Glauber dynamics of a lattice gas on the rectangular lattice

Every site of the rectangular lattice (each site has 2 horizontal bonds and 2 vertical bonds) has a particle (●) or none (○). A configuration's weight has a factor 2 per horizontal bond with both ends occupied, 1/2 per vertical bond with both ends occupied and 3/2 per particle. At rate 1 each site is redrawn given the rest. Bound the generator's least nonzero decay rate Δ, for all large periodic systems whose sides are multiples of 6 cells.

All bounds and ranges are rounded outwards (lower limits down, upper ones up). The percentage width comes from the printed bounds.

Dobrushin's bound. A one-site difference between two coupled copies heals at rate 1. It spreads to a neighbour no faster than its influence, the total variation by which it changes that neighbour's law. So Δ ≥ 1 − Σ influence. Throughout, outside neighbours are treated as independent, even if shared or adjacent, which only adds cases. A site's law, as one neighbour (the partner) changes, with one row for each value of its odds:
other neighbours | odds ●:○ without the partner | P(●) if the partner is ●, ○ | influence
horizontal bond:
horizontal ●, vertical ●● | 3:4 | 3/5, 3/7 | 6/35
horizontal ●, vertical ●○ | 3:2 | 3/4, 3/5 | 3/20
horizontal ●, vertical ○○ | 3:1 | 6/7, 3/4 | 3/28
horizontal ○, vertical ●● | 3:8 | 3/7, 3/11 | 12/77
vertical bond:
horizontal ●●, vertical ● | 3:1 | 3/5, 3/4 | 3/20
horizontal ●●, vertical ○ | 6:1 | 3/4, 6/7 | 3/28
horizontal ●○, vertical ● | 3:2 | 3/7, 3/5 | 6/35
horizontal ○○, vertical ● | 3:4 | 3/11, 3/7 | 12/77
Here 1 − (2·6/35 + 2·6/35) gives Δ ≥ 11/35.

Pairs. Minus the generator is a sum H of projectors hₓ = 1 − (conditional average over site x), which commute unless adjacent, so H² ≥ H + Σ{h,h′} over bonds. Also {h,h′} ≥ −c(h + h′), with c the two sites' maximal correlation given the rest. The largest distinct values:
bond | their odds without each other | joint weights | c²
horizontal | 3:4, 3:4 | [[9,6], [6,8]] | 36²/(15·14·15·14) = 36/1225
vertical | 3:2, 3:2 | [[9,12], [12,8]] | 72²/(21·20·21·20) = 36/1225
So the largest c on each bond equals the largest influence, and this gains nothing on Dobrushin.

The coefficient of h may depend on the other sites, which h leaves alone. An exact check shows {h,h′} + ah + a′h′ ≥ 0 with these a, listed by the site's odds without its partner, for partner ●, ○:
vertical bond: 3:1 → 0.14, 0.19; 6:1 → 0.1, 0.2; 3:2 → 0.15, 0.2; 3:4 → 0.16, 0.16
horizontal bond: 3:4 → 0.18, 0.17; 3:8 → 0.18, 0.17; 3:2 → 0.18, 0.12; 3:1 → 0.13, 0.09
Over its bonds, a site's a add up, for example, to 2·0.14 + 2·0.18 = 0.64 amid horizontal ●●, vertical ●●; 0.19 + 0.1 + 2·0.18 = 0.65 amid horizontal ●●, vertical ●○; 2·0.15 + 0.17 + 0.18 = 0.65 amid horizontal ●○, vertical ●●; 0.14 + 0.2 + 0.18 + 0.12 = 0.64 amid horizontal ●○, vertical ●○; 2·0.19 + 0.18 + 0.09 = 0.65 amid horizontal ●○, vertical ○○; 2·0.16 + 2·0.17 = 0.66 amid horizontal ○○, vertical ●●; 0.15 + 0.16 + 2·0.17 = 0.65 amid horizontal ○○, vertical ●○; 2·0.2 + 2·0.12 = 0.64 amid horizontal ○○, vertical ○○. The largest possible sum is 0.66, so Δ ≥ 0.34.

Clusters. A semidefinite program shares the products in H² among the bonds and the connected sets of k sites, so that each set's Σb{h,h′} + Σah is ≥ 0 for every boundary. Then Δ ≥ 1 − Σa, summed over the sets that contain a site.
k | shapes | boundary cases | Δ ≥ (each a constant) | Δ ≥ (each a depends on the neighbours) | unknowns in the latter | seconds
2 | 2 | 20 | 0.314 | 0.368 | 16 | 0.02
3 | 3 | 128 | 0.330 | 0.375 | 85 | 0.2
4 | 9 | 807 | 0.345 | 0.379 | 283 | 12
Without the positive products of non-neighbours, k = 4 gives 0.378.

Upper bound. Δ ≤ ⟨H²⟩/⟨H⟩ for any test function. Take Σεₓuₓ, with u = 1, 0 on ●, ○ and ε changing sign across vertical bonds only. With dₓ = hₓuₓ, the ratio is 1 + 2Σ_bonds Re(ε*ε′)⟨dd′⟩/Σ_sites |ε|²⟨d²⟩. Each average lies between its extremes over all boundary conditions of a surrounding patch:
patch | ⟨d²⟩ | ⟨dd′⟩ horizontal | ⟨dd′⟩ vertical | Δ ≤
8 sites (0.02 s) | 0.194 to 0.227 | −0.0364 to −0.027 | 0.0279 to 0.0357 | 0.517
10 sites (0.02 s) | 0.2 to 0.226 | −0.0362 to −0.0285 | 0.0289 to 0.0353 | 0.493
14 sites (0.04 s) | 0.205 to 0.224 | −0.0357 to −0.0305 | 0.0304 to 0.0347 | 0.457
20 sites (1 s) | 0.21 to 0.221 | −0.0349 to −0.0315 | 0.0312 to 0.0338 | 0.433
Per cell, the last is 1 + (−2·0.0315 − 2·0.0312)/(0.221). So 0.379 ≤ Δ ≤ 0.433, a width of 12% of the upper bound.